Error bounds on the occupation of 6π in SiAs

SiAs has a bond of 2.19 Å, with z pointing from Si to As. Ĥ is the Coulomb Hamiltonian of 9 electrons (38 more are frozen) in 8 orbitals: 9σ² 10σ² 11σ² 5π³ of Hartree–Fock (ROHF) in cc-pVTZ, and the 3 virtual combinations closest to the STO-3G space. Its rounded integrals define a finite-basis problem, not the continuum one. Energies are in mEh, with totals counted from E(ROHF) = −2523.130 Eh. The spin-averaged Fock levels are 9σ −775 (70% on As), 10σ −527 (61% on Si), 11σ −335 (52% on Si), 5π −308/−183, 6π 127/142 and 12σ 378 (57% on Si). Percentages are uncertified weights of orbitals on atoms and, below, of vectors in excitations i → a of the ROHF determinant (only the largest are listed).

ψ is the lowest of 588 ²B₂ states (in C₂v), and A is the occupation of 6π, the number of electrons in that shell. Operators are projected on these states. Atomic orbitals are the valence STO-3G functions, projected on the active orbitals and Löwdin-orthogonalized. Enclose ⟨A⟩ in ψ from the means E, a and standard deviations σ, Δ of Ĥ, A in trial states φ: configuration interaction truncated by excitation rank. A sharp floor under the second level may be used. Bounds are rounded outwards. Widths are taken from the printed bounds; other table entries, intermediate steps and diagnostics use unrounded values.

As an exception, ratios quoted in the text come from the printed numbers. Bounds on sin θ are rounded up, and the worst-case cos θ down.

The one-electron matrix of A has the rounded eigenvalues 0 (×6), 1 (×2). Filling the unrounded ones from either end with 5 up spins and 4 down spins gives A₋ = 0 ≤ A ≤ A₊ = 4. The determinant is an eigenstate of A, with Δ = 0, and its σ² = 231² is 26% 11σ 5π → 6π 12σ, 20% 5π² → 6π² and 13% 10σ² → 6π². The second ²B₂ level (93% 5π → 6π), rounded down, is β = 108. A verified Cholesky factorization of Ĥ − β plus a rank-one term proves that only ψ lies below it (this step needs the whole matrix, and is not timed below).

Write ψ = φ cos θ + χ sin θ, with χ ⊥ φ. Any admixture of levels above β adds to the spread of φ's energy, so (Temple, Eckart) tan θ ≤ σ/(β − E), which for CISD is 78.59/(108 + 53.9): at worst, sin θ = 0.437 and cos θ = 0.8994. If B ⪰ 0 has mean b in φ, Cauchy–Schwarz gives ⟨B⟩ ≥ ⟨ψ|B|φ⟩²/b ≥ (b cos θ − Δ sin θ)²/b for a positive bracket (Weinhold). Here a = 0.087 and Δ = 0.3787. For B = A the bracket is 0.087×0.8994 − 0.3787×0.437 = −0.087, which adds nothing to A₋. For B = 4 − A the bracket is 3.913×0.8994 − 0.3787×0.437 = 3.354, so ⟨A⟩ ≤ 4 − 3.354²/3.913 ≈ 1.13.

The same steps for each trial state, with the milliseconds taken to find it, give:
φ | dimension | ms | E | σ | a | Δ | sin θ ≤ | lower | upper
ROHF | 1 | <0.1 | 0.0 | 231 | 0.000 | 0 | 0.906 | A₋ | 3.29
CIS | 10 | 0.2 | −0.7 | 230 | 0.002 | 0.0395 | 0.905 | A₋ | 3.31
CISD | 73 | 0.6 | −53.9 | 78.6 | 0.087 | 0.379 | 0.437 | A₋ | 1.13
CISDT | 240 | 3 | −56.0 | 53.4 | 0.098 | 0.405 | 0.310 | A₋ | 0.71
CISDTQ | 462 | 13 | −57.6 | 15.3 | 0.106 | 0.424 | 0.0922 | 0.04 | 0.22
CISDTQ5 | 568 | 23 | −57.8 | 4.51 | 0.107 | 0.426 | 0.0272 | 0.085 | 0.134

The width at CISDTQ5 is 46% of 0.107, the distance from ROHF's 0 to the uncertified true 0.107.

Diagonalization (uncertified) gives E₀ = −57.76 and ⟨A⟩ = 0.1071, and locates the slack. For some of the trial states, the table compares the bound on sin θ that an exact E₀ would allow with the true value, and then shows what the error χ is made of and how much it changes ⟨A⟩:
φ | E − E₀ | Eckart's √((E − E₀)/(β − E₀)) | true sin θ | χ | cosine of χ and (A − a)φ | linear term, sin 2θ ⟨χ, Aφ⟩ | ⟨A⟩ − a
CISD | 3.9 | 0.16 | 0.057 | 50% triples | 0.29 | 0.012 | 0.020
CISDT | 1.8 | 0.11 | 0.036 | 86% quadruples | 0.20 | 0.0058 | 0.0090
CISDTQ | 0.11 | 0.027 | 0.0078 | 87% 5-fold excitations | 0.10 | 0.00066 | 0.00084
CISDTQ5 | 0.0087 | 0.0073 | 0.0020 | 97% 6-fold excitations | 0.040 | 6.7×10⁻⁵ | 8.1×10⁻⁵

At CISDT, the bound on sin θ is 8.6 times the truth: it allows for an error only 166 above E₀, while the root-mean-square excitation is 1490. For CISDT, (A − a)φ is 87% doubles and χ mainly quadruples, and taking the two as parallel overstates the linear term 5.0-fold.

With CISDTQ5's sin θ ≤ 0.0272, other observables are bounded too:
observable | range | ROHF | a | Δ | lower | upper
dipole moment μ_z, Σqz over all charges q, about the centre of nuclear charge (in D) | [−32.1, 44.8] | −1.19 | −0.62 | 7.71 | −1.06 | −0.16
spin population of As, n↑ − n↓ on that atom for the largest S_z | [−3, 4] | 0.776 | 0.797 | 0.745 | 0.753 | 0.840

Varying Si–As, with new orbitals, CISDTQ5 gives:
Si–As | β − E | σ | sin θ ≤ | range | a | Δ | lower | upper
1.90 Å | 219 | 3.00 | 0.0137 | [0, 4] | 0.079 | 0.370 | 0.068 | 0.090
2.19 Å | 166 | 4.51 | 0.0272 | [0, 4] | 0.107 | 0.426 | 0.085 | 0.134
2.60 Å | 114 | 7.67 | 0.0671 | [0, 4] | 0.17 | 0.513 | 0.10 | 0.26
3.00 Å | 85 | 9.18 | 0.107 | [0, 4] | 0.27 | 0.573 | 0.15 | 0.44
3.50 Å | 39 | 4.08 | 0.105 | [0, 4] | 0.63 | 0.568 | 0.51 | 0.79